Ranking 4 shapes of H₇⁶⁺

Shape I: Sites 1–7 are fixed at (0,0,1), (0,1,0), (0,1,1), (1,1,1), (1,2,0), (1,2,1) and (2,2,1), in units of 2.2.
Shape II: Sites 1–7 are fixed at (0,0,1), (0,1,1), (0,2,1), (1,1,1), (2,1,0), (2,1,1) and (2,1,2), in units of 2.2.
Shape III: Sites 1–7 are fixed at (0,1,0), (0,1,2), (1,0,0), (1,0,2), (1,1,0), (1,1,1) and (1,1,2), in units of 2.2.
Shape IV: Sites 1–7 are fixed at (0,1,1), (1,0,1), (1,1,0), (1,1,1), (1,1,2), (1,2,1) and (2,1,1), in units of 2.2.
Each site holds a proton. An electron in ℝ³ has H = −½Δ − Σ Zᵢ/rᵢ in atomic units, Zᵢ being the 7 charges and rᵢ its distances to them. How do I, II, III and IV rank by the ground energy E, and by E + U with the nuclear repulsion U?

Bounds are rounded outwards (lower ones down, upper ones up). Differences and the percentage come from the printed bounds.

First, each one's point group, its repulsion, and the upper bound from an atomic orbital exp(−Zᵢrᵢ) on the best site:
I (Cs): U = 6/2.2 + 8/√9.68 + 2/√14.52 + 2/√24.2 + 2/√29.04 + 1/√38.72 is in [6.7618, 6.7619]. Site 4 feels the potential 2/2.2 + 4/3.11 ≈ 2.20, and gives E ≤ −2.64.
II (D₂d): U = 6/2.2 + 4/√9.68 + 3/4.4 + 4/√24.2 + 4/√29.04 is in [6.2501, 6.2502]. Site 4 is as in I.
III (C₂v): U = 6/2.2 + 6/√9.68 + 3/4.4 + 4/√24.2 + 2/√29.04 is in [6.5218, 6.5219]. Site 6 feels the potential 2/2.2 + 4/3.11 ≈ 2.20, and gives E ≤ −2.64.
IV (Oh): U = 6/2.2 + 12/√9.68 + 3/4.4 is in [7.2660, 7.2661]. Site 4 feels the potential 6/2.2 ≈ 2.73, and gives E ≤ −3.12.

By Lieb's monotonicity theorem, E can't fall if none of the 21 distances shrinks.
E(III) ≤ E(II): sending III's sites 1–7 to II's 1, 5, 3, 7, 2, 4, 6 stretches R₁₂ from 4.4 to 5.39, R₁₃ from 3.11 to 4.4, R₂₄ from 3.11 to 4.4 and R₃₄ from 4.4 to 5.39.

Write E = −k²/2. Relative to −½Δ + k²/2, each k/rᵢ has the eigenvalue 1/n on the nth shell of Sturmians (hydrogen orbitals with exponent k) about its site. Raising these to 1/(N+1) past shell N can only strengthen the attraction, and dropping them only weaken it, so finite matrices enclose E (Birman–Schwinger). The table has these enclosures, and how many of the 6 pairs they order.
N | I | II | III | IV | by E | by E+U | time
2 | [−4.56, −1.60] | [−4.55, −1.45] | [−4.56, −1.51] | [−4.57, −1.73] | 0 | 0 | 50 ms
4 | [−3.07, −2.49] | [−2.96, −2.25] | [−3.00, −2.34] | [−3.27, −2.88] | 0 | 0 | 50 ms
6 | [−2.94, −2.83] | [−2.79, −2.66] | [−2.83, −2.71] | [−3.216, −3.176] | 4 | 6 | 0.1 s
8 | [−2.921, −2.890] | [−2.764, −2.728] | [−2.807, −2.773] | [−3.206, −3.187] | 6 | 6 | 0.3 s
10 | [−2.916, −2.901] | [−2.758, −2.739] | [−2.801, −2.783] | [−3.2027, −3.1936] | 6 | 6 | 1.5 s

With the best bounds above, the differences in E are I − IV in [0.277, 0.302], III − I in [0.100, 0.133] and II − III in [0.025, 0.062]. So IV < I < III < II. The widest enclosure is 4.4% of the least difference between IV and II, 0.4356. The differences in E + U are III − II in [0.209, 0.247], I − III in [0.106, 0.141] and IV − I in [0.202, 0.227]. So II < III < I < IV.